Is there a gap in a qutrit chain with the moves 01 ↔ 02 and 11 ↔ 21?

Each site of an infinite chain has the states |0⟩, |1⟩, |2⟩, and H = Σhᵢ, where hᵢ acts on 2 consecutive sites as P₁ + 3P₂ + 2P₃, with orthogonal projectors on
P₁: 3|01⟩ − |02⟩
P₂: |11⟩ + |21⟩
P₃: the span of |10⟩, |20⟩
Bound Δ, the infimum of the positive spectrum over all finite defects and domain walls between zero-energy states.

All bounds are rounded outwards (lower ones down, upper ones up). The percentage width comes from the printed bounds, as does the percentage after “at least”, which is rounded down.

The moves conserve the count N(1) + N(2). Up to period 3, the repeating patterns on which no term acts are 0 and 2.

Upper bounds. H maps a finite defect in such patterns only to other shapes and positions of it, and any positive level among these is at least Δ. A search of hundreds of defects for low levels gave these examples:
- …000 11 222… and …000 21 222… form a closed class, which stays in place. On it 5H = [[12,6], [6,8]]. Here the lowest level is (10 − 2√10)/5 ≤ 0.7351.
- …000 111 222…, …000 211 222…, …000 121 222… and …000 221 222… form a closed class, which stays in place. On it 10H = [[39,12,15,0], [12,31,0,15], [15,0,24,−3], [0,15,−3,16]]. Here the lowest level is at most 0.5393, a root of 10x⁴ − 110x³ + 379x² − 441x + 144.
- …000 111111 222… belongs to a closed class of 32 shapes, which stays in place. Here the lowest level is at most 0.2174.
- …222 1 222… reaches more than 1000 shapes. Keeping 3, 10, 40, 200, 1000 of them, always adding the narrowest neighbour (widths up to 3, 5, 7, 9, 11), and minimizing ⟨H²⟩/⟨H⟩, which ignores zero modes, gives Δ ≤ 0.779, 0.373, 0.236, 0.174, 0.148.

On 3 sites, h₁+h₂ splits the strings on which it acts into connected classes:
001 002 (and 1 more with this spectrum): [[9,−3], [−3,1]]/10, eigenvalues 0, 1
010 020 (and 2 more with this spectrum): [[29,−3], [−3,21]]/10, eigenvalues 2, 3
011 021: [[12,6], [6,8]]/5, characteristic polynomial 5x² − 20x + 12, eigenvalues (10 − 2√10)/5, (10 + 2√10)/5
100 (and 3 more with this spectrum): 2
110 210: [[7,3], [3,7]]/2, eigenvalues 2, 5
111 121 211 221: [[6,3,3,0], [3,3,0,0], [3,0,6,3], [0,0,3,3]]/2, characteristic polynomial x(x − 3)(2x² − 12x + 9), eigenvalues 0, (6 − 3√2)/2, 3, (6 + 3√2)/2
112 212: [[3,3], [3,3]]/2, eigenvalues 0, 3

Lower bounds. Let εₘ be the least nonzero level of m consecutive terms with open ends. Terms more than 1 apart commute, so their products are ≥ 0, and ‖h‖ ≤ 3. Squaring the block and adding its translates, as Knabe did, then gives Δ ≥ (mεₘ − 3)/(m − 1), which no length below makes positive. More flexibly, a semidefinite program makes Σᵢⱼhᵢhⱼ/(m − |i − j|) − γΣhᵢ/m + Y⊗1 − 1⊗Y ≥ 0 on the block, where Y acts on the excited states of m − 1 terms, within each class of strings that they connect. Over all translates Y cancels and only distant products are missing, so H² ≥ γH and Δ ≥ γ.
m | largest matrix | εₘ ≥ | in the class of | unknowns in Y | γ | seconds
2 | 4 | 0.7350 | 011 | 4 | fails (≈ −1.2) | 0.03
3 | 8 | 0.4360 | 1111 | 28 | fails (≈ −0.10) | 0.06
4 | 16 | 0.3006 | 11111 | 138 | 0.0125 | 0.4
5 | 32 | 0.2343 | 111111 | 614 | 0.0606 | 1
6 | 64 | 0.1977 | 1111111 | 2668 | 0.0805 | 8
7 | 128 | 0.1748 | 11111111 | – | not run | 1

What mattered at m = 5. Each version of that inequality is limited by a worst block state (uncertified), whose products at distance 0, 1, … add up to about the best γ, in units of its energy. With Y = 0 it has 10, 26, 28, 26, 10% of its energy on successive terms, whereas Y forces equal shares.
version | % of its energy in the leading parts of h | products by distance | γ
Y = 0 | P₂: 100 | 3.000, −3.692, 0.327, 0.021, 0.003 | none
no products beyond distance 1 | P₂: 100 | 3.000, −3.527 | none
full | P₂: 100 | 3.0000, −3.2598, 0.2836, 0.0302, 0.0067 | 0.0606

So 0.0805 ≤ Δ ≤ 0.148, a width of 46% of the upper bound. The level ε₇ exceeds Δ by at least 18%.